Casimir inequalities for a spin-½ Heisenberg strip with three sites, three pentagons and two hexagons per cell

Each cell n ∈ ℤ has spins aₙ, bₙ and cₙ of length ½ (ħ = 1), and

H = Σₙ [2 (aₙ·bₙ + cₙ·aₙ₊₂ + bₙ·cₙ + bₙ·cₙ₊₁) + 3 aₙ·aₙ₊₁].

Bound the ground-state energy per cell, e, in exact rationals by adding angular momenta.

Bounds and percentage ranges are rounded outwards (lower ends down, upper ends up), but a fraction's decimal after ≈ is rounded to the nearest. The gap and percentages come from the printed bounds.

Averaged over n, let x = ⟨aₙ·bₙ + cₙ·aₙ₊₂⟩/2, y = ⟨aₙ·aₙ₊₁⟩, z = ⟨bₙ·cₙ⟩ and u = ⟨bₙ·cₙ₊₁⟩, so that e = 4x + 3y + 2z + 2u. A block here is two groups of spins, with one coupling inside each and one between them. The pairs in a group of total length A add up to [A(A + 1) − Σs(s + 1)]/2, and groups of lengths A ≥ B have a scalar product in [−B(A + 1), AB]. A block's lowest level, averaged over its images under the lattice's symmetries, is a linear inequality on the means, and a linear program combines these.

Single bonds give x ≥ −3/4, y ≥ −3/4, z ≥ −3/4 and u ≥ −3/4, so e ≥ −3 − 9/4 − 3/2 − 3/2 = −33/4 = −8.25.

Blocks of three spins:
- a₃·(c₁ + b₃) ≥ −½×(1 + 1), so x ≥ −1/2 (the last optimum had −3/4).
- a₂·(a₁ + a₃) ≥ −½×(1 + 1), so y ≥ −1/2 (was −3/4).
- b₁·(c₁ + c₂) ≥ −½×(1 + 1), so z + u ≥ −1 (was −3/2).
Then e = 4x + 3y + 2(z + u) ≥ −2 − 3/2 − 2 = −11/2 = −5.5. An optimal point is x = −1/2, y = −1/2, z = −1/2, u = −1/2.

Blocks of four spins:
- a₃·(c₁ + a₂ + b₃) ≥ −½×(3/2 + 1), so 2x + y ≥ −5/4 (was −3/2).
- a₂·(a₁ + b₂ + a₃) ≥ −½×(3/2 + 1), so x + 2y ≥ −5/4 (was −3/2).
- b₁·(a₁ + c₁ + c₂) ≥ −½×(3/2 + 1), so x + z + u ≥ −5/4 (was −3/2).
Then e = (1/3)(2x + y) + (4/3)(x + 2y) + 2(x + z + u) ≥ −5/12 − 5/3 − 5/2 = −55/12 ≈ −4.5833. An optimal point is x = −5/12, y = −5/12, z = −7/12, u = −1/4.

Blocks of five spins:
- a₃·(c₁ + a₂ + b₃ + a₄) ≥ −½×(2 + 1), so x + y ≥ −3/4 (was −5/6).
Then e = (x + y) + (x + 2y) + 2(x + z + u) ≥ −3/4 − 5/4 − 5/2 = −9/2 = −4.5. An optimal point is x = −1/4, y = −1/2, z = −3/4, u = −1/4. Such blocks of six gain nothing in x, y, z and u alone.

Bring in the uncoupled p = ⟨aₙ·cₙ + bₙ·aₙ₊₂⟩/2, q = ⟨bₙ·bₙ₊₁ + cₙ·cₙ₊₁⟩/2 and r = ⟨aₙ·cₙ₊₁ + bₙ·aₙ₊₃⟩/2, which must cancel in the end:
- With a₁ + c₁ + c₂ of length ½ or 3/2, 3 b₁·(a₁ + c₁ + c₂) + a₁·c₁ + a₁·c₂ + c₁·c₂ is at least −9/4 − 3/4 = −3 or −15/4 + 3/4 = −3, so 3x + 3z + 3u + p + q + r ≥ −3.
- With a₁ + a₂ of length 0 or 1, −2 c₂·(a₁ + a₂) + a₁·a₂ is at least 0 − 3/4 = −3/4 or −1 + 1/4 = −3/4, so y − 2p − 2r ≥ −3/4.
- b₁·b₂ ≤ ½×½, so q ≤ 1/4.
Then e = (4/3)(x + y) + (2/3)(x + 2y) + (2/3)(3x + 3z + 3u + p + q + r) + (1/3)(y − 2p − 2r) − (2/3)q ≥ −1 − 5/6 − 2 − 1/4 − 1/6 = −17/4 = −4.25. An optimal point is x = −1/4, y = −1/2, z = −5/8, u = −1/4, p = 1/8, q = 1/4, r = 0.

All two-group blocks of up to six among nine consecutive spins (ordered a₁, b₁, c₁, a₂, …), with 17 unknowns, give e ≥ −3.9638 from 15 inequalities, a separate certificate that is not printed. The uncoupled p, q and r were picked with hindsight, by trying subsets of the means in this program's certificate.

From above, take products of blocks in which two groups at full length are coupled to their least total spin. The projection theorem gives the moments, and a bond between blocks has their product. Periods of 1, 2 and 3 cells were searched.
- Single spins, repeated every two cells: point a₁, b₁, b₂ up and c₁, a₂, c₂ down. Then x = (2×1/4 − 2×1/4)/4 = 0, y = −1/4, z = −1/4 and u = −1/4, so e ≤ −7/4 = −1.75.
- Pairs, repeated every two cells: couple a₁ with a₂ to a singlet, so that ⟨a₁·a₂⟩ = −3/4; likewise b₁ with c₁; likewise b₂ with c₂. Then x = 0, y = (−3/4 + 0)/2 = −3/8, z = −3/4 and u = 0, so e ≤ −21/8 = −2.625.
- Up to five spins: nothing lower was found.

Numerically, locally translation-invariant density matrices on 11 spins certify e ≥ −3.568 (1 s for the best cluster tried), and a matrix-product state of bond dimension 32 certifies e ≤ −3.358 (2 s). The gap between the rational bounds −3.9638 (from all two-group blocks) and −21/8 is 1.34, about 40% of |e| ≈ 3.358. By the numerical bounds, the rational lower bound's own error is 29 to 46% of that gap.

The matrix-product state has x = −0.1572, y = −0.3923, z = −0.1843, u = −0.5921, p = −0.0658, q = 0.1153 and r = 0.1010 (uncertified). Its excess over −17/4 is the sum of each inequality's slack times its multiplier:

inequality | slack | multiplier | product
x + y ≥ −3/4 | 0.2005 | 4/3 | 0.2673
x + 2y ≥ −5/4 | 0.3082 | 2/3 | 0.2055
3x + 3z + 3u + p + q + r ≥ −3 | 0.3497 | 2/3 | 0.2331
y − 2p − 2r ≥ −3/4 | 0.2873 | 1/3 | 0.0958
q ≤ 1/4 | 0.1347 | 2/3 | 0.0898

These products, from the rounded means, add up to 0.8915.

With coupling J on the x, z and u bonds, e = 2Jx + 3y + Jz + Ju. Leaving out the uncoupled pairs, the inequalities above give:

J | optimal x, y, z, u | e ≥
0 to 3 | −1/4, −1/2, −3/4, −1/4 | −3/2 − (3/2)J
3 to 12 | −1/2, −1/4, −1/2, −1/4 | −3/4 − (7/4)J